Raising a lower bound with dressed operators: 5 electrons in 7 orbitals of HBe···H···SiH₃ with H1 1.68 Å from Be and 1.58 Å from Si

The reacting complex HBe···H···SiH₃, with H1 1.68 Å from Be and 1.58 Å from Si, in a straight line. Its heavy atoms lie along y. Bond lengths in Å: Be–H3 1.28. We keep 5 electrons in 7 localized ROHF/6-31G* orbitals of the doublet, and freeze the other 18. Filled in the mean field: 1 = σ(Be–H1–Si), 2 = σ(Be–H3). Half filled: 3 = sp(Be) − sp(Si). Empty: 4 = px(Be), 5 = pz(Be), 6 = σ*(Be–H1–Si), 7 = σ*(Be–H3).

Let a_p and b_p remove an up and a down electron from orbital p, and E_pq = a_p†a_q + b_p†b_q. Then H = Σ h_pq E_pq + ½ Σ (pq|rs) (E_pq E_rs − δ_qr E_ps) is defined by these rounded integrals, with h_pq = h_qp and (pq|rs) = (qp|rs) = (rs|pq). Any others are set to zero. That can drop small repulsion integrals, apart from their mean field, which we add to h. With that and the rounding, this H is only a model of the active space. Energies are in millihartree.
h11 = −1810, h22 = −1657, h33 = −1351, h44 = −1292, h55 = −1292, h66 = −1030, h77 = −927, h12 = −13, h13 = −80, h16 = 179, h17 = −13, h23 = 3, h26 = 18, h27 = 42, h36 = −89, h37 = 12, h67 = −74
(11|11) = 545, (11|22) = 186, (11|33) = 350, (11|44) = 249, (11|55) = 249, (11|66) = 489, (11|77) = 219, (22|22) = 566, (22|33) = 255, (22|44) = 331, (22|55) = 331, (22|66) = 184, (22|77) = 515, (33|33) = 339, (33|44) = 301, (33|55) = 301, (33|66) = 320, (33|77) = 277, (44|44) = 366, (44|55) = 327, (44|66) = 237, (44|77) = 329, (55|55) = 366, (55|66) = 237, (55|77) = 329, (66|66) = 479, (66|77) = 212, (77|77) = 509
(13|13) = 62, (16|16) = 116, (23|23) = 17, (24|24) = 31, (25|25) = 31, (27|27) = 112, (34|34) = 40, (35|35) = 40, (36|36) = 45, (37|37) = 30, (45|45) = 20, (47|47) = 23, (57|57) = 23
(11|13) = −31, (11|16) = −129, (11|17) = 13, (11|23) = 20, (11|27) = 14, (11|36) = −16, (11|37) = −55, (11|67) = −29, (22|13) = 41, (22|23) = −56, (22|26) = −18, (22|27) = −93, (22|36) = 55, (22|37) = 58, (33|13) = 28, (33|16) = −29, (33|23) = 14, (33|27) = 15, (33|36) = 27, (33|37) = −34, (33|67) = −14, (44|13) = 55, (44|16) = −17, (44|17) = −12, (44|27) = 28, (44|36) = 61, (55|13) = 55, (55|16) = −17, (55|17) = −12, (55|27) = 28, (55|36) = 61, (66|13) = −23, (66|16) = −132, (66|17) = 14, (66|23) = 17, (66|27) = 14, (66|36) = −17, (66|37) = −45, (66|67) = −28, (77|13) = 46, (77|16) = −17, (77|23) = −45, (77|26) = −12, (77|27) = −100, (77|36) = 56, (77|37) = 46
(13|16) = −12, (13|17) = −19, (13|36) = 43, (14|34) = 17, (15|35) = 17, (16|36) = −13, (16|37) = 12, (16|67) = 19, (23|27) = 35, (23|37) = −15, (24|34) = 22, (24|47) = 24, (25|35) = 22, (25|57) = 24, (27|37) = −31, (34|46) = 20, (34|47) = 14, (35|56) = 20, (35|57) = 14

E₀ is the lowest energy of this finite-basis H for 5 electrons with total spin 1/2. ⟨H⟩ is linear in the moments γ_pq = ⟨E_pq⟩ and Γ(pq|rs) = ⟨E_pq E_rs⟩ − δ_qr γ_ps, the spin-free one- and two-electron reduced density matrices (RDMs). As H is real, we can take the state to be real, with γ_pq = γ_qp and Γ(pq|rs) = Γ(rs|pq) = Γ(qp|sr). Minimizing ⟨H⟩ over all values of the moments that meet a chosen set of necessary conditions is a semidefinite program, and gives a lower bound (the variational 2-RDM method, or bootstrap).

Our operators are the excitations E_pq, the triplet excitations M_pq = √6 b_p†a_q, the singlet pairs S_pq = b_q a_p + b_p a_q, the triplet pairs T_pq = √6 a_q a_p, the hole pairs S† and T†, and c_p = √2 a_p and c†. The square roots only clear fractions. Averaging a state over all directions of its spin leaves γ and Γ unchanged, so we always do so, for trial states too. Then γ and Γ determine the averages of our operators' products. Normal ordering gives
⟨S_pq†S_rs⟩ = Γ(pr|qs) + Γ(ps|qr)
⟨T_pq†T_rs⟩ = Γ(pr|qs) − Γ(ps|qr)

The N-representability conditions that we impose are:
- Sum rules, two for the number of electrons and one for the total spin: Σ γ_pp = 5, Σ_r Γ(pq|rr) = 4γ_pq and Σ Γ(pq|qp) = −4.
- Box bounds: 0 ≤ γ_pp ≤ 2, 0 ≤ Γ(pp|qq) ≤ 4, and any other γ is within ±1 and Γ within ±2.
- ⟨A†A⟩ ≥ 0 for each single operator A above.
- The square O†O has ⟨O†O⟩ ≥ 0 for every real combination O of the operators in a chosen basis, so that their moment matrix ⟨A†B⟩ is positive semidefinite. It has a block for each type of operator, and the constant 1 counts as type E. Complete blocks give the P (S, T), Q (S†, T†) and G (E, M) conditions.

This H is small enough to diagonalize, so we do that first. To make a trial state, we take the main kets of the exact lowest state, and optimize and round their amplitudes. This trial state, which we don't normalize, gives an upper bound. In its kets, pq creates the singlet pair a_p†b_q† + a_q†b_p†, pp creates a_p†b_p†, and a lone p creates a_p†.
ψ = 100|11 22 3⟩ − 8|22 66 3⟩ + 7|11 44 2⟩ + 7|11 55 2⟩ − 7|11 77 3⟩ − 6|13 22 6⟩ − 4|11 44 3⟩ − 4|11 55 3⟩ − 3|11 33 2⟩ + 3|11 33 7⟩ − 3|11 37 2⟩ − 3|16 22 3⟩ − 2|11 77 2⟩ + 2|22 44 1⟩ + 2|22 55 1⟩ − |11 27 3⟩ − |11 36 2⟩ − |11 44 7⟩ − |11 55 7⟩ − |11 67 3⟩ − |22 33 6⟩ − |22 33 7⟩ − |22 66 1⟩
Its energy is U ≈ −5329.417, and its correlation energy, counted from its first ket, is 30. The orbitals hold 1.98, 1.97, 0.99, 0.01, 0.01, 0.02 and 0.01 electrons, each rounded separately. By the gap we mean U minus the lower bound, and by a gain or loss a rise or fall of the lower bound. We also solve with complete blocks beforehand, and use that bound and E₀ to judge our progress and decide when to stop.

We start with these operators in the basis:
Complete blocks: E, M, S†, T†
The bound is then −5362.8.

The solver's cost grows with the size of the moment matrix, so here we add dressed operators: fixed combinations of up to 7 terms, each of which takes only one row. To find candidates, we take the matrix that each block would have if it were complete, as 1 − θ times its value at the minimizer plus θ times its value in ψ. We search it for small submatrices with a negative eigenvalue, and round the lowest eigenvectors of the most promising. There are three ways to use each: imposing only its own square, adding it to the basis as one operator, so that it can mix with the others in its block, and adding each of its terms separately. Each way includes the one before. At each step we try each candidate as one operator, and keep the one that gains most. Afterwards we compare the three ways for the winner and a random sample of the others. Choices are made before rounding, and ties or very near ties are broken arbitrarily. Gains, losses and computed bounds follow from the rounded gaps, so a very small gain or loss shows as zero. Moments, matrix entries, weights and other diagnostics are each rounded from unrounded values, so they can disagree in the last digits, or show as zero when small. Numbers are computed in floating point unless they are called proved. Proved bounds are rounded outwards, and the windows between them come from the printed numbers, as do percentages. By the minimizer we mean the optimal moments, taken near their analytic centre if they aren't unique.

The dual solution is a certificate: it writes ⟨H⟩ as the bound plus nonnegative terms, such as weighted squares. A term's slack is its value in ψ, so the slacks add up to the gap and show where the bound, or ψ, falls short. In a tight certificate, an operator's square can therefore have a large weight only if the operator nearly annihilates ψ. A certificate's split into squares isn't unique, so squares that we quote in different places can come from different splits. If a square averages to −v at the minimizer, forcing it up to zero should raise the bound by about kv²/2, where k is its stiffness. A new operator often gains more than that, since it allows other squares too. One extra solve gives the stiffness of every square: 1/k = gᵀ(∇²Φ)⁻¹g, where g is the gradient of that average with respect to the independent moments, and Φ = −μ Σ log det is the interior-point solver's barrier, summed over the blocks and scalar inequalities, at the central path's point with μ = gap/200.

Step 1. The gap is 33.4. We try 9 candidates, and show 5.
Slack in each block or other part of the certificate, leaving out any that rounds to zero: box bounds 0.5, single operators 0.9, E 18.6, M 10.2, S† 3.2.
Terms with most slack, taking at most one from each block: the square of E35 + 0.62 E25 + 0.57 E56 + 0.49 E15 + … with weight 39 has 5; the square of S22† − 0.19 S12† + 0.19 S13† − 0.15 S11† + … with weight 49 has 2.3; the square of M27 − 0.69 M16 − 0.49 M37 + 0.21 M23 + … with weight 40 has 2.1.
The minimizer has Γ(34|34) = −0.24 (0.00 in ψ; coefficient 40 in ⟨H⟩, counting every term with this moment), Γ(35|35) = −0.24 (0.00 in ψ; coefficient 40 in ⟨H⟩), Γ(45|45) = −0.09 (0.01 in ψ; coefficient 20 in ⟨H⟩), Γ(33|33) = 0, Γ(44|44) = 0 and Γ(55|55) = 0. For O = S33 + 0.8 S44 + 0.8 S55,
⟨O†O⟩ = 2Γ(33|33) + 1.28Γ(44|44) + 1.28Γ(55|55) + 3.2Γ(34|34) + 3.2Γ(35|35) + 2.56Γ(45|45) = 0.00 + 0.00 + 0.00 − 0.77 − 0.77 − 0.23 = −1.77, against 0.05 in ψ.
θ | O | ⟨O†O⟩ | in ψ | k | kv²/2 | gain from its square | as one operator | as separate terms
0 | S33 + 0.8 S44 + 0.8 S55 | −1.8 | 0.05 | 7.6 | 12 | 9.2 | 9.2 | 9.7
0.7 | S33 + 0.8 S44 + 0.8 S55 + 0.1 S22 | −1.8 | 0.04 | 7.8 | 13 | 9.8 | 9.8 | 10.7
0 | S44 + S55 | −0.37 | 0.11 | 18 | 1.2 | 1.0 | 1.0 | 1.0
0.7 | T27 − 0.7 T37 − 0.3 T67 + 0.2 T16 − 0.1 T26 | −0.027 | 0.0038 | 460 | 0.2 | 0.3 | 0.3 | 1.0
0.7 | T27 − 0.6 T37 | −0.014 | 0.0024 | 940 | 0.1 | 0.2 | 0.2 | 0.2
We keep S33 + 0.8 S44 + 0.8 S55 + 0.1 S22. Since S55 takes an electron from the nearly empty pz(Be), it nearly annihilates ψ, and its square averages to only 0.027 there.

Step 2. The gap is 23.60. We try 11 candidates, and show 6.
Slack by part: box bounds 0.5, single operators 1.0, E 9.5, M 9.4, S 0.4, S† 2.8.
Terms with most slack: the square of E66 − 0.95 E13 − 0.94 E36 − 0.91 E22 + … with weight 64 has 2.1; the square of M27 − 0.64 M16 − 0.48 M37 + 0.47 M22 + … with weight 35 has 2.1.
The minimizer has Γ(17|63) = −0.015 (−0.001 in ψ; coefficient 0 in ⟨H⟩), Γ(13|67) = 0.010 (0.001 in ψ; coefficient 0 in ⟨H⟩), Γ(37|73) = 0.008 (−0.005 in ψ; coefficient 30 in ⟨H⟩), Γ(11|66) = 0.003, Γ(16|61) = −0.003 and Γ(33|77) = 0.008. For O = T37 − 0.9 T16,
⟨O†O⟩ = [Γ(33|77) − Γ(37|73)] + 0.81[Γ(11|66) − Γ(16|61)] − 1.8[Γ(13|67) − Γ(17|63)] = 0.000 + 0.005 − 0.045 = −0.040, against 0.024 in ψ.
θ | O | ⟨O†O⟩ | in ψ | k | kv²/2 | gain from its square | as one operator | as separate terms
0 | S33 + 0.8 S66 + 0.8 S77 + 0.1 S11 + 0.1 S22 | −0.51 | 0.026 | 12 | 1.6 | 1.29 | 1.50 | 2.84
0 | S77 + 0.9 S33 | −0.24 | 0.031 | 19 | 0.55 | 0.42 | 0.73 | 1.47
0.7 | S33 + 0.9 S77 + 0.8 S66 + 0.1 S11 + 0.1 S22 − 0.1 S23 | −0.57 | 0.015 | 11 | 1.8 | 1.43 | 1.47 | 3.49
0 | S44 + 0.2 S23 | −0.048 | 0.011 | 360 | 0.41 | 0.36 | 0.44 | 0.89
0 | T37 − 0.9 T16 | −0.040 | 0.024 | 230 | 0.18 | 0.30 | 0.30 | 0.33
0.7 | T27 − 0.6 T37 − 0.3 T67 − 0.1 T26 | −0.030 | 0.0028 | 860 | 0.39 | 0.86 | 0.86 | 1.19
We keep S33 + 0.8 S66 + 0.8 S77 + 0.1 S11 + 0.1 S22. To see why S77 and S22 go together, note that S77|11 77 3⟩ = S22|11 22 3⟩. These kets have amplitudes −7 and 100 in ψ, so they cancel in S77 + 0.07 S22. Its square averages to 0.0018 in ψ, against 0.020 for S77 alone.

Step 3. The gap is 22.10. We try 12 candidates, and show 4.
The off-diagonal moments that lower the minimizer's energy most, relative to ψ, are Γ(11|37) = 0.11 (0.01 in ψ; coefficient −110 in ⟨H⟩), Γ(16|16) = −0.22 (−0.15 in ψ; coefficient 116 in ⟨H⟩), Γ(27|27) = −0.19 (−0.14 in ψ; coefficient 112 in ⟨H⟩) and Γ(13|36) = −0.14 (−0.09 in ψ; coefficient 86 in ⟨H⟩).
The minimizer has Γ(17|63) = −0.014 (−0.001 in ψ; coefficient 0 in ⟨H⟩), Γ(13|67) = 0.010 (0.001 in ψ; coefficient 0 in ⟨H⟩), Γ(37|73) = 0.008 (−0.005 in ψ; coefficient 30 in ⟨H⟩), Γ(11|66) = 0.003, Γ(16|61) = −0.003 and Γ(33|77) = 0.008. For O = T37 − 0.9 T16,
⟨O†O⟩ = [Γ(33|77) − Γ(37|73)] + 0.81[Γ(11|66) − Γ(16|61)] − 1.8[Γ(13|67) − Γ(17|63)] = 0.000 + 0.005 − 0.043 = −0.038, against 0.024 in ψ.
θ | O | ⟨O†O⟩ | in ψ | k | kv²/2 | gain from its square | as one operator | as separate terms
0 | S44 + S55 + 0.5 S36 + 0.4 S13 + 0.4 S23 + 0.1 S22 | −0.56 | 0.10 | 6.1 | 1.0 | 2.21 | 2.48 | 7.82
0.7 | S44 + S55 + 0.3 S23 + 0.1 S22 | −0.26 | 0.011 | 6.9 | 0.23 | 0.70 | 1.02 | 3.02
0 | T37 − 0.9 T16 | −0.038 | 0.024 | 250 | 0.18 | 0.33 | 0.33 | 0.35
0.7 | T27 − 0.6 T37 | −0.018 | 0.0024 | 1200 | 0.19 | 0.44 | 0.44 | 0.44
We keep S44 + S55 + 0.5 S36 + 0.4 S13 + 0.4 S23 + 0.1 S22. Since S36 takes an electron from the nearly empty σ*(Be–H1–Si), it nearly annihilates ψ, and its square averages to only 0.015 there.

Step 4. The gap is 19.62. We try 8 candidates, and show 4.
The minimizer has Γ(17|63) = −0.015 (−0.001 in ψ; coefficient 0 in ⟨H⟩) and Γ(11|67) = 0.023 (0.004 in ψ; coefficient −58 in ⟨H⟩). For A = T16, B = T37, C = T17 and D = T36,
⟨A†A⟩ = Γ(11|66) − Γ(16|61) = 0.009
⟨A†B⟩ = Γ(13|67) − Γ(17|63) = 0.022, ⟨B†B⟩ = Γ(33|77) − Γ(37|73) = 0
⟨A†C⟩ = Γ(11|67) − Γ(16|71) = 0.036, ⟨B†C⟩ = Γ(13|77) − Γ(17|73) = 0.004, ⟨C†C⟩ = Γ(11|77) − Γ(17|71) = 0.05
⟨A†D⟩ = Γ(13|66) − Γ(16|63) = 0.006, ⟨B†D⟩ = Γ(33|67) − Γ(36|73) = −0.002, ⟨C†D⟩ = Γ(13|76) − Γ(16|73) = −0.01, ⟨D†D⟩ = Γ(33|66) − Γ(36|63) = 0.01
So O = A − 0.8B − 0.4C − 0.3D has ⟨O†O⟩ = −0.051, against 0.023 in ψ.
θ | O | ⟨O†O⟩ | in ψ | k | kv²/2 | gain from its square | as one operator | as separate terms
0 | S44 − S55 | −0.38 | 0 | 69 | 5.0 | 4.72 | 4.72 | 4.76
0 | S34 + 0.9 S46 | −0.085 | 0.0015 | 76 | 0.27 | 0.30 | 0.30 | 0.37
0 | T16 − 0.8 T37 − 0.4 T17 − 0.3 T36 | −0.051 | 0.023 | 280 | 0.36 | 0.42 | 0.42 | 0.59
0.7 | T27 − 0.7 T37 − 0.7 T67 | −0.028 | 0.0034 | 340 | 0.13 | 0.25 | 0.25 | 0.35
We keep S44 − S55.

Step 5. The gap is 14.90. We try 10 candidates, and show 4.
Off the diagonal, the energy is lowered most by Γ(11|37) = 0.08 (0.01 in ψ; coefficient −110 in ⟨H⟩), Γ(16|16) = −0.20 (−0.15 in ψ; coefficient 116 in ⟨H⟩) and Γ(27|27) = −0.18 (−0.14 in ψ; coefficient 112 in ⟨H⟩).
The minimizer has Γ(22|67) = 0.019 (0.001 in ψ; coefficient 0 in ⟨H⟩), Γ(26|72) = −0.010 (0.000 in ψ; coefficient 0 in ⟨H⟩), Γ(22|66) = 0.032, Γ(22|77) = 0, Γ(26|62) = −0.017 and Γ(27|72) = 0. For O = T27 − 0.5 T26,
⟨O†O⟩ = [Γ(22|77) − Γ(27|72)] + 0.25[Γ(22|66) − Γ(26|62)] − [Γ(22|67) − Γ(26|72)] = 0.0000 + 0.0123 − 0.0290 = −0.0167, against 0.016 in ψ.
θ | O | ⟨O†O⟩ | in ψ | k | kv²/2 | gain from its square | as one operator | as separate terms
0.7 | S37 + 0.9 S36 − 0.8 S33 + 0.8 S77 + 0.7 S55 + 0.1 S13 + 0.1 S22 | −0.26 | 0.010 | 11 | 0.37 | 0.39 | 0.73 | 2.87
0 | T16 − T37 + 0.5 T27 − 0.4 T17 | −0.056 | 0.022 | 210 | 0.33 | 0.47 | 0.47 | 0.85
0.7 | T27 − 0.5 T37 − 0.2 T26 | −0.021 | 0.0037 | 2300 | 0.51 | 0.80 | 0.80 | 0.94
0 | T27 − 0.5 T26 | −0.017 | 0.016 | 1600 | 0.23 | 0.27 | 0.27 | 0.51
We keep T27 − 0.5 T37 − 0.2 T26.

Step 6. The gap is 14.10. We try 11 candidates, and show 6.
Slack by part: single operators 0.2, E 6.3, M 4.7, S 1.1, S† 1.5, T 0.3.
Terms with most slack: the square of E22 + 0.92 E77 − 0.68 E66 − 0.74 + … with weight 102 has 1.6; the square of M16 − 0.84 M27 − 0.42 M36 − 0.36 M22 + … with weight 33 has 1.3; the square of S44 + S55 + 0.38 S36 + 0.3 S13 + … with weight 24 has 1.0.
The minimizer has Γ(27|27) = −0.183 (−0.14 in ψ; coefficient 112 in ⟨H⟩), Γ(47|47) = −0.017 (0.003 in ψ; coefficient 23 in ⟨H⟩), Γ(57|57) = −0.017 (0.003 in ψ; coefficient 23 in ⟨H⟩), Γ(22|22) = 1.94, Γ(24|24) = −0.14, Γ(25|25) = −0.14, Γ(44|44) = 0.03, Γ(45|45) = 0.028, Γ(55|55) = 0.03 and Γ(77|77) = 0.009. For O = S77 + 0.4 S44 + 0.4 S55 + 0.2 S22,
⟨O†O⟩ = 2Γ(77|77) + 0.32Γ(44|44) + 0.32Γ(55|55) + 0.08Γ(22|22) + 1.6Γ(47|47) + 1.6Γ(57|57) + 0.8Γ(27|27) + 0.64Γ(45|45) + 0.32Γ(24|24) + 0.32Γ(25|25) = 0.192 (diagonal) − 0.272 (cross terms) = −0.080, against 0.045 in ψ.
θ | O | ⟨O†O⟩ | in ψ | k | kv²/2 | gain from its square | as one operator | as separate terms
0 | S77 + 0.6 S44 + 0.6 S55 + 0.5 S36 − 0.4 S66 + 0.2 S22 | −0.20 | 0.058 | 29 | 0.58 | 0.51 | 0.75 | 1.25
0 | S77 + 0.5 S36 + 0.5 S44 + 0.5 S55 + 0.2 S22 | −0.14 | 0.050 | 56 | 0.55 | 0.59 | 0.77 | 1.25
0 | S77 + 0.4 S44 + 0.4 S55 + 0.2 S22 | −0.080 | 0.045 | 100 | 0.32 | 0.47 | 0.59 | 0.98
0 | T16 − 0.6 T27 − 0.4 T36 − 0.4 T37 − 0.3 T17 | −0.035 | 0.019 | 300 | 0.18 | 0.22 | 0.24 | 0.65
0.7 | T27 − 0.5 T16 − 0.4 T67 + 0.2 T36 − 0.2 T37 + 0.1 T17 − 0.1 T26 | −0.015 | 0.0057 | 550 | 0.06 | 0.08 | 0.09 | 0.70
0.7 | T27 − 0.5 T67 − 0.3 T16 + 0.2 T36 − 0.2 T37 − 0.1 T26 | −0.011 | 0.0042 | 870 | 0.05 | 0.07 | 0.09 | 0.44
We keep S77 + 0.5 S36 + 0.5 S44 + 0.5 S55 + 0.2 S22.

Step 7. The gap is 13.33. We try 11 candidates, and show 6.
The minimizer has Γ(33|37) = 0.030 (0.003 in ψ; coefficient −68 in ⟨H⟩), Γ(33|36) = 0.018 (0.000 in ψ; coefficient 54 in ⟨H⟩), Γ(33|33) = 0.026, Γ(33|66) = 0.02, Γ(33|67) = −0.004, Γ(33|77) = 0.007, Γ(36|63) = 0.00, Γ(36|73) = 0.001 and Γ(37|73) = −0.001. For O = S37 − 0.8 S33 + 0.5 S36,
⟨O†O⟩ = [Γ(33|77) + Γ(37|73)] + 1.28Γ(33|33) + 0.25[Γ(33|66) + Γ(36|63)] − 3.2Γ(33|37) + [Γ(33|67) + Γ(36|73)] − 1.6Γ(33|36) = 0.006 + 0.033 + 0.005 − 0.096 − 0.003 − 0.029 = −0.084, against 0.0073 in ψ.
θ | O | ⟨O†O⟩ | in ψ | k | kv²/2 | gain from its square | as one operator | as separate terms
0.7 | S37 − 0.8 S33 | −0.057 | 0.0020 | 100 | 0.16 | 0.19 | 0.38 | 0.72
0 | S37 − 0.8 S33 − 0.5 S66 + 0.4 S36 − 0.1 S11 | −0.12 | 0.018 | 78 | 0.56 | 0.57 | 0.72 | 1.33
0.7 | S37 − 0.9 S33 + 0.5 S36 − 0.5 S66 − 0.1 S11 + 0.1 S13 | −0.15 | 0.018 | 63 | 0.71 | 0.68 | 0.82 | 1.69
0 | S37 − 0.8 S33 + 0.5 S36 | −0.084 | 0.0073 | 73 | 0.26 | 0.32 | 0.52 | 1.02
0.7 | T27 − 0.7 T16 + 0.3 T36 − 0.3 T67 + 0.2 T17 − 0.1 T26 − 0.01 T23 | −0.028 | 0.011 | 330 | 0.13 | 0.14 | 0.25 | 0.81
0.7 | T27 − 0.7 T16 − 0.4 T67 + 0.3 T36 + 0.17 T17 | −0.026 | 0.010 | 290 | 0.10 | 0.11 | 0.17 | 0.63
We keep S37 − 0.9 S33 + 0.5 S36 − 0.5 S66 − 0.1 S11 + 0.1 S13. Note that S36|13 22 6⟩ = S13|11 22 3⟩ and S36|16 22 3⟩ = S13|11 22 3⟩. In ψ, |13 22 6⟩, |16 22 3⟩ and |11 22 3⟩ have amplitudes −6, −3 and 100, so they cancel in S36 + 0.09 S13. Its square averages to 0.0057 in ψ, against 0.015 for S36 alone.

Step 8. The gap is 12.51. We try 10 candidates, and show 6.
The minimizer has Γ(11|67) = 0.014 (0.004 in ψ; coefficient −58 in ⟨H⟩) and Γ(16|71) = −0.008 (−0.002 in ψ; coefficient 0 in ⟨H⟩). For A = T16, B = T17 and C = T36,
⟨A†A⟩ = Γ(11|66) − Γ(16|61) = 0.002
⟨A†B⟩ = Γ(11|67) − Γ(16|71) = 0.022, ⟨B†B⟩ = Γ(11|77) − Γ(17|71) = 0.039
⟨A†C⟩ = Γ(13|66) − Γ(16|63) = 0.005, ⟨B†C⟩ = Γ(13|76) − Γ(16|73) = −0.006, ⟨C†C⟩ = Γ(33|66) − Γ(36|63) = 0.02
So O = A − 0.5B − 0.2C has ⟨O†O⟩ = −0.013, against 0.015 in ψ.
θ | O | ⟨O†O⟩ | in ψ | k | kv²/2 | gain from its square | as one operator | as separate terms
0.7 | S33 + 0.9 S67 − 0.1 S23 | −0.043 | 0.0059 | 28 | 0.03 | 0.02 | 0.13 | 0.17
0 | S77 + 0.4 S44 + 0.1 S22 | −0.020 | 0.0018 | 700 | 0.14 | 0.14 | 0.33 | 0.64
0 | T16 − 0.5 T17 − 0.4 T37 | −0.017 | 0.017 | 980 | 0.14 | 0.23 | 0.23 | 0.42
0 | T16 − 0.5 T17 | −0.010 | 0.016 | 1700 | 0.09 | 0.13 | 0.14 | 0.15
0.7 | T35 + 0.7 T57 + 0.5 T56 | −0.011 | 0.0032 | 26 | <0.01 | 0.00 | 0.00 | 0.00
0 | T16 − 0.5 T17 − 0.2 T36 | −0.013 | 0.015 | 1800 | 0.15 | 0.19 | 0.19 | 0.30
We keep S77 + 0.4 S44 + 0.1 S22.

Step 9. The gap is 12.18. We try 10 candidates, and show 5.
The minimizer has Γ(36|37) = −0.009 (0.000 in ψ; coefficient 0 in ⟨H⟩) and Γ(33|33) = 0 (0.004 in ψ). For A = S33, B = S67 and C = S23,
⟨A†A⟩ = 2Γ(33|33) = 0
⟨A†B⟩ = 2Γ(36|37) = −0.018, ⟨B†B⟩ = Γ(66|77) + Γ(67|76) = 0.004
⟨A†C⟩ = 2Γ(23|33) = 0.09, ⟨B†C⟩ = Γ(26|37) + Γ(27|36) = 0.01, ⟨C†C⟩ = Γ(22|33) + Γ(23|32) = 0.92
So O = A + 0.7B − 0.1C has ⟨O†O⟩ = −0.033, against 0.0057 in ψ.
θ | O | ⟨O†O⟩ | in ψ | k | kv²/2 | gain from its square | as one operator | as separate terms
0 | S33 + 0.9 S67 + 0.6 S36 − 0.4 S44 + 0.3 S17 − 0.2 S23 | −0.078 | 0.013 | 20 | 0.06 | 0.05 | 0.28 | 0.95
0 | S33 + 0.7 S67 − 0.1 S23 | −0.033 | 0.0057 | 43 | 0.02 | 0.03 | 0.29 | 0.39
0.7 | S67 + 0.9 S33 + 0.4 S36 − 0.4 S55 + 0.2 S17 − 0.1 S23 | −0.060 | 0.0056 | 22 | 0.04 | 0.03 | 0.28 | 0.95
0 | S35 + S56 | −0.027 | 0.0015 | 57 | 0.02 | 0.01 | 0.01 | 0.01
0 | T16 − 0.4 T17 − 0.3 T37 | −0.015 | 0.014 | 1400 | 0.16 | 0.19 | 0.20 | 0.36
We keep S33 + 0.7 S67 − 0.1 S23. Note that S33|11 33 2⟩ = −2 S23|11 22 3⟩. These kets have amplitudes −3 and 100 in ψ, so they cancel in S33 − 0.06 S23. Its square averages to 0.0040 in ψ, against 0.0077 for S33 alone.

Step 10. The gap is 11.89. We try 10 candidates, and show 4.
The minimizer has Γ(11|67) = 0.015 (0.004 in ψ; coefficient −58 in ⟨H⟩) and Γ(17|63) = −0.010 (−0.001 in ψ; coefficient 0 in ⟨H⟩). For A = T16, B = T17 and C = T37,
⟨A†A⟩ = Γ(11|66) − Γ(16|61) = 0.003
⟨A†B⟩ = Γ(11|67) − Γ(16|71) = 0.023, ⟨B†B⟩ = Γ(11|77) − Γ(17|71) = 0.04
⟨A†C⟩ = Γ(13|67) − Γ(17|63) = 0.014, ⟨B†C⟩ = Γ(13|77) − Γ(17|73) = 0.003, ⟨C†C⟩ = Γ(33|77) − Γ(37|73) = 0.03
So O = A − 0.4B − 0.3C has ⟨O†O⟩ = −0.014, against 0.014 in ψ.
θ | O | ⟨O†O⟩ | in ψ | k | kv²/2 | gain from its square | as one operator | as separate terms
0 | S27 + 0.9 S44 + 0.9 S55 − 0.6 S17 + 0.3 S23 + 0.2 S13 + 0.1 S22 | −0.078 | 0.029 | 69 | 0.21 | 0.26 | 0.33 | 1.43
0.7 | S46 + 0.9 S34 + 0.6 S47 | −0.033 | 0.0017 | 50 | 0.03 | 0.01 | 0.01 | 0.02
0 | T16 − 0.4 T17 − 0.3 T37 | −0.014 | 0.014 | 1500 | 0.15 | 0.17 | 0.18 | 0.35
0.7 | T57 + 0.9 T35 + 0.4 T56 | −0.0081 | 0.0020 | 23 | <0.01 | 0.00 | 0.00 | 0.00
We keep S27 + 0.9 S44 + 0.9 S55 − 0.6 S17 + 0.3 S23 + 0.2 S13 + 0.1 S22. Note that S44|11 44 2⟩ = −2 S23|11 22 3⟩. These kets have amplitudes 7 and 100 in ψ, so they cancel in S44 + 0.14 S23. Its square averages to 0.0075 in ψ, against 0.027 for S44 alone.

Step 11. The gap is 11.56. We try 11 candidates, and show 5.
The minimizer has Γ(11|67) = 0.015 (0.004 in ψ; coefficient −58 in ⟨H⟩) and Γ(17|63) = −0.011 (−0.001 in ψ; coefficient 0 in ⟨H⟩). For A = T16, B = T17 and C = T37,
⟨A†A⟩ = Γ(11|66) − Γ(16|61) = 0.003
⟨A†B⟩ = Γ(11|67) − Γ(16|71) = 0.022, ⟨B†B⟩ = Γ(11|77) − Γ(17|71) = 0.04
⟨A†C⟩ = Γ(13|67) − Γ(17|63) = 0.014, ⟨B†C⟩ = Γ(13|77) − Γ(17|73) = 0.003, ⟨C†C⟩ = Γ(33|77) − Γ(37|73) = 0.02
So O = A − 0.4B − 0.4C has ⟨O†O⟩ = −0.015, against 0.015 in ψ.
θ | O | ⟨O†O⟩ | in ψ | k | kv²/2 | gain from its square | as one operator | as separate terms
0 | S16 − 0.4 S17 | −0.0029 | 0.0011 | 21000 | 0.09 | 0.14 | 0.30 | 0.56
0 | S34 + S46 | −0.019 | 0.0015 | 63 | 0.01 | 0.01 | 0.01 | 0.01
0.7 | S56 + 0.9 S35 + 0.7 S57 | −0.032 | 0.0018 | 44 | 0.02 | 0.01 | 0.01 | 0.01
0 | T16 − 0.4 T17 − 0.4 T37 | −0.015 | 0.015 | 1300 | 0.15 | 0.17 | 0.19 | 0.35
0.7 | T34 + T47 + 0.3 T46 | −0.015 | 0.0026 | 20 | <0.01 | 0.00 | 0.00 | 0.00
We keep S16 − 0.4 S17.

Step 12. The gap is 11.26. We try 10 candidates, and show 5.
The minimizer has Γ(17|63) = −0.009 (−0.001 in ψ; coefficient 0 in ⟨H⟩) and Γ(13|67) = 0.007 (0.001 in ψ; coefficient 0 in ⟨H⟩). For A = T16 and B = T37,
⟨A†A⟩ = Γ(11|66) − Γ(16|61) = 0.004
⟨A†B⟩ = Γ(13|67) − Γ(17|63) = 0.016, ⟨B†B⟩ = Γ(33|77) − Γ(37|73) = 0.019
So O = A − 0.7B has ⟨O†O⟩ = −0.0091, against 0.018 in ψ.
θ | O | ⟨O†O⟩ | in ψ | k | kv²/2 | gain from its square | as one operator | as separate terms
0 | S34 + S46 | −0.023 | 0.0015 | 60 | 0.02 | 0.00 | 0.00 | 0.00
0.7 | S56 + 0.9 S35 + 0.5 S57 + 0.4 S25 | −0.034 | 0.0003 | 43 | 0.02 | 0.00 | 0.00 | 0.02
0 | S27 − 0.3 S26 | −0.0017 | 0.0021 | 21000 | 0.03 | 0.05 | 0.25 | 0.43
0 | T16 − 0.7 T37 | −0.0091 | 0.018 | 630 | 0.03 | 0.06 | 0.07 | 0.23
0 | T16 − 0.6 T37 − 0.3 T17 | −0.013 | 0.016 | 930 | 0.08 | 0.15 | 0.15 | 0.31
We keep S27 − 0.3 S26.

Step 13. The gap is 11.01. We try 8 candidates, and show 6.
Off the diagonal, the energy is lowered most by Γ(11|37) = 0.06 (0.01 in ψ; coefficient −110 in ⟨H⟩), Γ(16|16) = −0.20 (−0.15 in ψ; coefficient 116 in ⟨H⟩), Γ(27|27) = −0.17 (−0.14 in ψ; coefficient 112 in ⟨H⟩) and γ16 = −0.009 (0.000 in ψ; coefficient 358 in ⟨H⟩).
The minimizer has Γ(34|46) = −0.015 (0.000 in ψ; coefficient 40 in ⟨H⟩) and Γ(46|64) = −0.012 (0.000 in ψ; coefficient 0 in ⟨H⟩). For A = S34, B = S46 and C = S14,
⟨A†A⟩ = Γ(33|44) + Γ(34|43) = 0
⟨A†B⟩ = Γ(34|46) + Γ(36|44) = −0.013, ⟨B†B⟩ = Γ(44|66) + Γ(46|64) = 0
⟨A†C⟩ = Γ(13|44) + Γ(14|43) = −0.015, ⟨B†C⟩ = Γ(14|46) + Γ(16|44) = −0.002, ⟨C†C⟩ = Γ(11|44) + Γ(14|41) = 0.04
So O = A + 0.9B + 0.3C has ⟨O†O⟩ = −0.030, against 0.0027 in ψ.
θ | O | ⟨O†O⟩ | in ψ | k | kv²/2 | gain from its square | as one operator | as separate terms
0 | S35 + S56 | −0.025 | 0.0015 | 63 | 0.02 | 0.00 | 0.00 | 0.00
0.7 | S46 + 0.9 S34 | −0.023 | 0.0013 | 77 | 0.02 | 0.00 | 0.00 | 0.00
0 | S34 + 0.9 S46 + 0.3 S14 | −0.030 | 0.0027 | 88 | 0.04 | 0.01 | 0.01 | 0.07
0 | T16 − 0.7 T37 | −0.012 | 0.018 | 690 | 0.05 | 0.09 | 0.09 | 0.17
0 | T16 − 0.6 T37 + 0.3 T67 − 0.2 T17 | −0.015 | 0.016 | 830 | 0.09 | 0.14 | 0.14 | 0.25
0.7 | T35 + 0.8 T57 + 0.7 T56 | −0.0089 | 0.0030 | 16 | <0.01 | 0.00 | 0.00 | 0.00
We keep T16 − 0.6 T37 + 0.3 T67 − 0.2 T17.

Step 14. The gap is 10.87. We try 11 candidates, and show 4.
θ | O | ⟨O†O⟩ | in ψ | k | kv²/2 | gain from its square | as one operator | as separate terms
0 | S34 + 0.9 S46 + 0.3 S14 + 0.2 S24 | −0.029 | 0.0017 | 79 | 0.03 | 0.01 | 0.01 | 0.07
0.7 | S35 + S56 + 0.3 S25 + 0.2 S15 | −0.031 | 0.0008 | 59 | 0.03 | 0.01 | 0.01 | 0.07
0 | S37 − 0.9 S36 + 0.8 S77 + 0.6 S44 + 0.1 S22 | −0.030 | 0.012 | 140 | 0.06 | 0.06 | 0.41 | 0.84
0 | T34 + 0.6 T46 + 0.6 T47 − 0.1 T24 | −0.015 | 0.0049 | 27 | <0.01 | 0.00 | 0.00 | 0.00
We keep S37 − 0.9 S36 + 0.8 S77 + 0.6 S44 + 0.1 S22.

Step 15. The gap is 10.46. We try 8 candidates, and show 5.
Terms with most slack: the square of E22 + 0.83 E77 + 0.76 E13 − 0.76 E11 + … with weight 87 has 1.3; the square of S44 + S55 + 0.58 S16 + 0.55 S37 + … with weight 23 has 1.1.
θ | O | ⟨O†O⟩ | in ψ | k | kv²/2 | gain from its square | as one operator | as separate terms
0 | S34 + S46 | −0.024 | 0.0015 | 65 | 0.02 | 0.01 | 0.01 | 0.01
0.7 | S34 + 0.9 S46 + 0.3 S24 + 0.2 S14 | −0.029 | 0.0008 | 80 | 0.03 | 0.01 | 0.01 | 0.06
0.7 | T35 + 0.8 T56 + 0.8 T57 | −0.018 | 0.0030 | 16 | <0.01 | 0.00 | 0.00 | 0.00
0 | T27 − 0.2 T26 − 0.02 T23 | −0.0038 | 0.0067 | 6600 | 0.05 | 0.07 | 0.12 | 0.13
0 | T27 − 0.2 T26 | −0.0026 | 0.0058 | 6500 | 0.02 | 0.04 | 0.08 | 0.09
We keep T27 − 0.2 T26 − 0.02 T23.

With 15 dressed operators, the bound is −5339.76 and the gap is 10.34. We stop here to keep the program small. The operators' squares alone would leave a gap of 13.78, and their separate terms (23 operators) would leave 9.48.
For comparison, a greedy search with up to 15 plain operators picks these, with the gap after each: S33, S44 and S55 → 23.74; S23 → 22.20; S13 → 19.94; S36 → 18.16; S22 → 16.10; S77 → 14.45; S37 → 13.17; S27 → 12.23; S66 → 11.48; S11 → 10.90; S16 → 10.65; S17 → 10.31; S67 → 10.00.

Completing every block, which gives all of P, Q and G, would leave a gap of 8.58. Adding the T1 and T2 conditions as well, ⟨O†O + OO†⟩ ≥ 0 for every cubic O, would leave 2.213.

The sum-of-squares certificate for the conditions that we chose, rounded to rational numbers and verified in exact arithmetic, proves E₀ ≥ −5339.76. These are some of its main squares:
weight | operator | slack
143 | E22 + 0.82 E77 − 0.58 E11 − 0.84 + … | 1.2
123 | M16 − 0.1 M17 − 0.1 M61 + 0.09 M37 + … | 0.7
102 | E27 − 0.26 E66 − 0.26 E11 + 0.49 + … | 0.2
101 | M27 + 0.19 M22 − 0.19 M37 − 0.15 M26 + … | 0.6
97 | E16 − 0.36 E66 − 0.32 E11 + 0.62 + … | 0.5
87 | E13 + 0.7 E36 − 0.36 E66 + 0.58 + … | 1.1
Note that E22|11 22 3⟩ = E11|11 22 3⟩. So this ket of ψ is annihilated by E22 − E11. Its square averages to 0.080 in ψ, against 3.9 for E22 alone.

With the trial state, we have proved −5339.76 ≤ E₀ ≤ −5329.41, a window of 10.35, or 35% of ψ's correlation energy. Our earlier diagonalization gave E₀ ≈ −5330.67, so the lower bound is off by 9.09 and the upper by 1.26.